A wire network of seven cells at flux 1/8 per square

· 1 · ·
2 3 4 ·
5 6 7 7
· 6 · ·

Equal digits mark the unit squares of one cell, and thin wires follow the cells' outlines. With f = 1/8 flux quanta per square, bound the lowest eigenvalue λ of (−i d/ds − a)², where a is the vector potential along a wire and junctions are Kirchhoff. In a superconductor, λ sets the Little–Parks shift of Tc.

Bounds are rounded outwards (lower ones down, upper ones up). Percentages come from the printed bounds.

From the picture's lower left corner, the junctions are at A(1, 3), B(2, 3), C(0, 2), D(1, 2), E(2, 2), F(3, 2), G(1, 1), H(2, 1). A ring of length P whose flux is δ from an integer costs at least (2πδ/P)². Share out each wire's kinetic energy among rings:

cells enclosed | wires | P | flux | level | share | share×level ≥
1 | AB AB′ | 4 | 1/8 | π²/256 | 2/5 | 0.0154
2, 5 | AC AD CG DG | 6 | 1/4 | π²/144 | 3/10 | 0.0205
4, 7 | BE BF EH FH | 8 | 3/8 | 9π²/1024 | 2/5 | 0.0346
6, 7 | DE DG EF FH GH | 10 | 1/2 | π²/100 | 3/10 | 0.0296
1, 3, 6 | AB′ AD BE DG EH GH | 10 | 1/2 | π²/100 | 1/10 | 0.0098
3, 4, 7 | AB AD BF DE EH FH | 10 | 1/2 | π²/100 | 1/10 | 0.0098
3, 5, 6 | AB AD BE CD CG EH GH | 10 | 1/2 | π²/100 | 2/5 | 0.0394
1, 2, 3, 4 | AB′ AC BF CD DE EF | 10 | 1/2 | π²/100 | 2/5 | 0.0394
1, 2, 3, 5 | AB′ AC BE CG DE DG | 10 | 1/2 | π²/100 | 1/10 | 0.0098
2, 3, 4, 5 | AB AC BF CG DE DG EF | 10 | 1/2 | π²/100 | 1/10 | 0.0098

No wire's shares may exceed 1 in all, and each wire collects share×level from every ring through it. The phase θ is for later.

wire | cells beside it | ℓ | θ = 2πf∫x dy | share used | cost per probability
AB | 1, 3 | 1 | 0 | 1 | 0.0154 + 0.0098 + 0.0394 + 0.0098 = 0.0744
AB′ | 1 | 3 | −π/4 | 1 | 0.0154 + 0.0098 + 0.0394 + 0.0098 = 0.0744
AC | 2 | 2 | 0 | 9/10 | 0.0205 + 0.0394 + 0.0098 + 0.0098 = 0.0795
AD | 2, 3 | 1 | −π/4 | 9/10 | 0.0205 + 0.0098 + 0.0098 + 0.0394 = 0.0795
BE | 3, 4 | 1 | −π/2 | 1 | 0.0346 + 0.0098 + 0.0394 + 0.0098 = 0.0936
BF | 4 | 2 | −3π/4 | 1 | 0.0346 + 0.0098 + 0.0394 + 0.0098 = 0.0936
CD | 2, 5 | 1 | 0 | 4/5 | 0.0394 + 0.0394 = 0.0788
CG | 5 | 2 | 0 | 9/10 | 0.0205 + 0.0394 + 0.0098 + 0.0098 = 0.0795
DE | 3, 6 | 1 | 0 | 1 | 0.0296 + 0.0098 + 0.0394 + 0.0098 + 0.0098 = 0.0984
DG | 5, 6 | 1 | −π/4 | 9/10 | 0.0205 + 0.0296 + 0.0098 + 0.0098 + 0.0098 = 0.0795
EF | 4, 7 | 1 | 0 | 4/5 | 0.0296 + 0.0394 + 0.0098 = 0.0788
EH | 6, 7 | 1 | −π/2 | 1 | 0.0346 + 0.0098 + 0.0098 + 0.0394 = 0.0936
FH | 7 | 4 | −π | 4/5 | 0.0346 + 0.0296 + 0.0098 = 0.0740
GH | 6 | 3 | π/4 | 4/5 | 0.0296 + 0.0098 + 0.0394 = 0.0788

The cheapest wire bounds the whole, so λ ≥ 0.0740, set by FH. From above, London's trial state has constant modulus. If its phase winds (0, 0, 0, 0, 0, 0, 0) times around the cells, its loop currents 2πj obey Kirchhoff's equations, with lengths as resistances and winding − flux as the source:

4j₁ − j₃ = −1/8
4j₂ − j₃ − j₅ = −1/8
−j₁ − j₂ + 4j₃ − j₄ − j₆ = −1/8
−j₃ + 4j₄ − j₇ = −1/8
−j₂ + 4j₅ − j₆ = −1/8
−j₃ − j₅ + 6j₆ − j₇ = −1/4
−j₄ − j₆ + 6j₇ = −1/4

Thus j ≈ (−0.0570, −0.0746, −0.1031, −0.0739, −0.0704, −0.0819, −0.0676), and Σj×(right side) ≈ 0.08475. Times 4π², over the total length 24, this gives λ ≤ 0.1395. The windings (0, 0, 0, 0, 0, 1, 0) give the next-lowest value, 0.1879.

Solving on each wire gives an exact count. The levels below k² number Σ⌊kℓ/π⌋ plus the negative pivots of the Hermitian matrix with diagonal Σ cot kℓ and off-diagonals −Σexp(iθ)/sin kℓ.

Here every kℓ is below π, so only the pivots count.

k | pivots, A to H | count
0.3585 | 7.03, 5.03, 4.50, 6.32, 7.11, 1.61, 0.437, 0.0029 | 0
0.3586 | 7.02, 5.03, 4.50, 6.32, 7.11, 1.61, 0.433, −0.0085 | 1

The count gives 0.128522 ≤ λ ≤ 0.128594. The rings reach 58% of that upper bound, and London's exceeds it by 8.5%.

The three methods at this and other fields:

flux f | rings' bound, best shares | λ | London's bound | windings
1/20 | 0.0171 | 0.0221 to 0.0222 | 0.0224 | (0, 0, 0, 0, 0, 0, 0)
1/10 | 0.0685 | 0.0860 to 0.0861 | 0.0893 | (0, 0, 0, 0, 0, 0, 0)
1/8 | 0.0749 | 0.128522 to 0.128594 | 0.140 | (0, 0, 0, 0, 0, 0, 0)
1/5 | 0.0921 | 0.220 to 0.221 | 0.244 | (0, 0, 0, 0, 0, 1, 0)
3/10 | 0.110 | 0.224 to 0.225 | 0.359 | (0, 0, 0, 0, 0, 1, 1)
2/5 | 0.0631 | 0.177 to 0.178 | 0.358 | (0, 0, 1, 0, 0, 1, 1)
1/2 | 0.111 | 0.159 to 0.160 | 0.391 | (0, 0, 1, 0, 1, 1, 1)